Sums of squares for a spin-½ chain with XXZ, ZXX, XYY, YYX and YZY terms

Each site n ∈ ℤ has a spin ½, with Pauli matrices Xₙ, Yₙ, Zₙ, and

H = Σₙ [−XₙXₙ₊₁Zₙ₊₂ − ZₙXₙ₊₁Xₙ₊₂ + 1.5 (XₙYₙ₊₁Yₙ₊₂ + YₙYₙ₊₁Xₙ₊₂ + YₙZₙ₊₁Yₙ₊₂)].

Bound the ground-state energy per site, e, by writing H as a constant plus squares.

Bounds are rounded outwards (lower ones down, upper ones up), but values after ≈ are rounded to the nearest. Gaps come from the printed numbers.

Term by term, e ≥ −6.5. Anticommuting terms do better, with a term shared among its translates where that helps: (−(1/3)X₁X₂Z₃ − (1/3)X₂X₃Z₄ − (1/3)X₃X₄Z₅)² = 1/3, (0.75X₁Y₂Y₃ + 1.5Y₂Z₃Y₄ − Z₃X₄X₅ + 0.75X₃Y₄Y₅)² = 4.375 and (0.5Y₁Y₂X₃ + 0.5Y₂Y₃X₄ + 0.5Y₃Y₄X₅)² = 0.75, so e ≥ −√(1/3) − √4.375 − √0.75 ≥ −3.536.

A square A†A has a nonnegative mean, and a Pauli string's lies in [−1, 1]. Write ≃ for equality once summed over translates.
A = 7 + 3Y₁Y₂X₃ − 4X₂X₃Z₄ + 3Y₂Y₃X₄ + 3Y₃Z₄Y₅ has A†A = 92 + 42Y₁Y₂X₃ − 56X₂X₃Z₄ + 42Y₂Y₃X₄ + 42Y₃Z₄Y₅ ≃ 92 − 56X₁X₂Z₃ + 84Y₁Y₂X₃ + 42Y₁Z₂Y₃.
B = 7 + 3X₁Y₂Y₃ + 3Y₂Z₃Y₄ + 3X₃Y₄Y₅ − 4Z₃X₄X₅ has B†B = 92 + 42X₁Y₂Y₃ + 42Y₂Z₃Y₄ + 42X₃Y₄Y₅ − 56Z₃X₄X₅ ≃ 92 + 84X₁Y₂Y₃ + 42Y₁Z₂Y₃ − 56Z₁X₂X₃.
The summand of H is then ≃ (1/56) A†A + (1/56) B†B − 23/7, so e ≥ −23/7 ≈ −3.2857.

Matrix-product states of bond dimension χ give e ≤ −2.522 (χ = 2), −2.608 (χ = 4), −2.632 (χ = 8) and −2.633 (χ = 16 to 32). From its unrounded means, the best has ⟨A†A⟩ = 18.27 and ⟨B†B⟩ = 18.27. With their weights these contribute 0.326 + 0.326 = 0.652, which up to rounding is its excess over −23/7. The best product state found has −1.181, which puts the correlation energy at about 1.452. Gaps to −2.633 below are fractions of that.

A semidefinite program finds the best squares built from all strings, of limited length, in a window of sites, with leftover terms of H bounded by their size:

most factors | most sites spanned | window | strings | e ≥ | gap | time
1 | 1 | 4 | 13 | −6.5 | 266% | 0.02 s
1 | 1 | 12 | 37 | −6.5 | 266% | 0.03 s
2 | 2 | 4 | 40 | −3.516 | 61% | 0.04 s
2 | 2 | 10 | 112 | −3.158 | 36% | 0.4 s
2 | 3 | 6 | 100 | −2.825 | 13% | 0.2 s
3 | 3 | 4 | 112 | −3.023 | 27% | 0.2 s
3 | 3 | 6 | 208 | −2.747 | 7.9% | 2 s
2 | 3 | 10 | 184 | −2.770 | 9.4% | 2 s

So −2.747 ≤ e ≤ −2.633. The lower bound comes from the row (3, 3, 6), by a separate certificate that is not printed. The row (2, 3, 6) falls from −2.825 to −2.949 when the squares may not use Yₙ anywhere, −2.908 without Xₙ, −2.886 without XₙYₙ₊₁, −2.886 without YₙXₙ₊₁, −2.885 without YₙYₙ₊₁, −2.849 without XₙZₙ₊₁, −2.843 without YₙZₙ₊₁ and −2.843 without ZₙYₙ₊₁. Other strings, which it uses no more than these, were not tested.

uncertified mean | best row's optimum | trial state
XₙXₙ₊₁Zₙ₊₂ | 0.364 | 0.358
ZₙXₙ₊₁Xₙ₊₂ | 0.364 | 0.358
XₙYₙ₊₁Yₙ₊₂ | −0.489 | −0.465
YₙYₙ₊₁Xₙ₊₂ | −0.489 | −0.465
YₙZₙ₊₁Yₙ₊₂ | −0.368 | −0.349